A particle in a polyomino of 19 squares

· · · · A ·
· · B C D E
· · F G H ·
I J K L M N
O P Q R S ·

A to S are unit squares. Bound the lowest eigenvalue λ of the continuum −∇² in the lettered region, with ψ = 0 on its walls. How much does λ rise when one square is removed?

Bounds, including those on each rise, are rounded outwards (lower ones down, upper ones up). Gaps and rises come from the printed bounds.

Enlarging the region lowers λ, so the enclosing 6×5 box gives λ ≥ π²(1/36 + 1/25) ≥ 0.6689. Rounding it into a disc of the same area 19 also lowers it (Faber–Krahn), so λ ≥ 2.4048²π/19 ≥ 0.9562. Along a wall-to-wall chord of length ℓ, the kinetic energy is at least π²/ℓ² per unit probability. Summed over the axis-parallel chords through a point, 1/ℓ² is 1/36 + 1/25 = 61/900 in M; 1/25 + 1/25 = 2/25 in S; 1/36 + 1/16 = 13/144 in K and L; 1/25 + 1/16 = 41/400 in D, Q and R; 1/16 + 1/16 = 1/8 in B and C; 1/25 + 1/9 = 34/225 in H; and no less in A, E, F, G, I, J, N, O and P. So λ ≥ 61π²/900 ≥ 0.6689.

The inscribed 3×4 rectangle BCDFGHKLMQRS gives λ ≤ 25π²/144 ≤ 1.714. A better trial state mixes the normalized ground states of two rectangles, each extended by zero: u₁ on BCDFGHKLMQRS (3×4, level 1.714) and u₂ on IJKLMOPQRS (5×2, level 2.863). Where they overlap, (∫uᵢuⱼ, ∫∇uᵢ·∇uⱼ) is (0.439, 0.445) for u₁u₂. These are rounded to the safe side, and ψ = 5u₁ + u₂ has ∫ψ² ≥ 30.39 and ∫|∇ψ|² ≤ 50.163, so λ ≤ 1.651.

Hersch's method gives each shared edge its own number p, and adds p∫ψ² over that edge to the energy on one side and −p∫ψ² on the other, which changes nothing in total. Each square then separates into intervals with these Robin coefficients at their ends (∞ at walls), and λ is at least the lowest square's level. The table gives each interval's two coefficients and its ground state, with rounded constants and coordinates measured within the square, and adds up the exact levels, each rounded down.

square | x ends: ground state | y ends: ground state | level ≥
A | (∞, ∞): sin(πx) | (−2.92, ∞): sinh(2.90(1−y)) | 9.869 − 8.425 = 1.444
B | (∞, −0.64): sin(1.00x) | (−0.85, ∞): sin(0.661(1−y)) | 1.005 + 0.436 = 1.441
C | (0.64, 0.32): cos(0.932x − 0.60) | (−0.8, ∞): sin(0.759(1−y)) | 0.869 + 0.576 = 1.445
D | (−0.32, 2.92): sin(0.931(1−x) + 0.31) | (−0.48, 2.92): sin(0.750(1−y) + 0.25) | 0.866 + 0.562 = 1.428
E | (−2.92, ∞): sinh(2.90(1−x)) | (∞, ∞): sin(πy) | −8.425 + 9.869 = 1.444
F | (∞, −0.46): sin(1.21x) | (−0.47, 0.85): sinh(0.132(1−y) + 0.16) | 1.455 − 0.018 = 1.437
G | (0.46, 0.51): cos(0.947x − 0.45) | (−0.07, 0.8): cos(0.734y + 0.095) | 0.895 + 0.538 = 1.433
H | (−0.51, ∞): sin(1.15(1−x)) | (−0.25, 0.48): sin(0.320(1−y) + 0.59) | 1.333 + 0.102 = 1.435
I | (∞, −1.27): sinh(0.925x) | (−0.08, ∞): sin(1.52(1−y)) | −0.856 + 2.304 = 1.448
J | (1.27, −1.33): cosh(1.33x + 1.8) | (0.41, ∞): sin(1.80(1−y)) | −1.782 + 3.223 = 1.441
K | (1.33, −0.3): sin(0.683x + 0.47) | (0.59, 0.47): cos(0.985y − 0.54) | 0.465 + 0.970 = 1.435
L | (0.3, 0.55): cos(0.884x − 0.33) | (0.71, 0.07): cos(0.808y − 0.72) | 0.781 + 0.652 = 1.433
M | (−0.55, 2.92): sin(0.649(1−x) + 0.22) | (0.97, 0.25): cos(1.01y − 0.77) | 0.421 + 1.017 = 1.438
N | (−2.92, ∞): sinh(2.90(1−x)) | (∞, ∞): sin(πy) | −8.425 + 9.869 = 1.444
O | (∞, −1.37): sinh(1.09x) | (∞, 0.08): sin(1.62y) | −1.196 + 2.624 = 1.428
P | (1.37, −0.65): sinh(0.371x + 0.28) | (∞, −0.41): sin(1.26y) | −0.138 + 1.575 = 1.437
Q | (0.65, −0.18): cos(0.552x − 0.87) | (∞, −0.59): sin(1.06y) | 0.304 + 1.133 = 1.437
R | (0.18, 0.5): cos(0.789x − 0.22) | (∞, −0.71): sin(0.906y) | 0.622 + 0.821 = 1.443
S | (−0.5, ∞): sin(1.17(1−x)) | (∞, −0.97): sin(0.299y) | 1.358 + 0.089 = 1.447

Hence λ ≥ 1.428, set by D and O. Subdividing tightens this. Each row below uses the optimal p on its grid for the lower bound, and Rayleigh–Ritz with piecewise biquadratic functions for the upper one. Graded parts grow as 1:3:5:… from both ends.

parts per side | numbers p | functions | lower | upper | gap/upper | time
1 | 26 | 53 | 1.436 | 1.521 | 5.6% | 7 ms
2 equal | 128 | 257 | 1.464 | 1.512 | 3.2% | 10 ms
4 equal | 560 | 1121 | 1.485 | 1.508 | 1.5% | 40 ms
8 equal | 2336 | 4673 | 1.4965 | 1.5062 | 0.64% | 0.2 s
8 graded | 2336 | 4673 | 1.5004 | 1.5054 | 0.33% | 0.1 s
16 graded | 9536 | 19073 | 1.5037 | 1.5052 | 0.10% | 0.9 s

The certificate's 1.428 closes 86% of the gap between Faber–Krahn's 0.9562 and the upper bound 1.5052.

Removing a square can only raise λ. The same method encloses the new level, here for seven of the squares, favouring the well-occupied ones, beside the (uncertified) probability that each held before. Rises are measured from [1.5037, 1.5052].

removed | probability | lower | upper | rise
C | 4.3% | 1.821 | 1.825 | 20% to 22%
D, which cuts off A and E | 1.9% | 1.680 | 1.685 | 11% to 13%
G | 20% | 2.643 | 2.648 | 75% to 77%
H | 6.7% | 2.077 | 2.083 | 37% to 39%
K | 13% | 2.357 | 2.365 | 56% to 58%
L | 23% | 3.194 | 3.203 | 112% to 114%
M, which cuts off N | 8.2% | 2.174 | 2.180 | 44% to 45%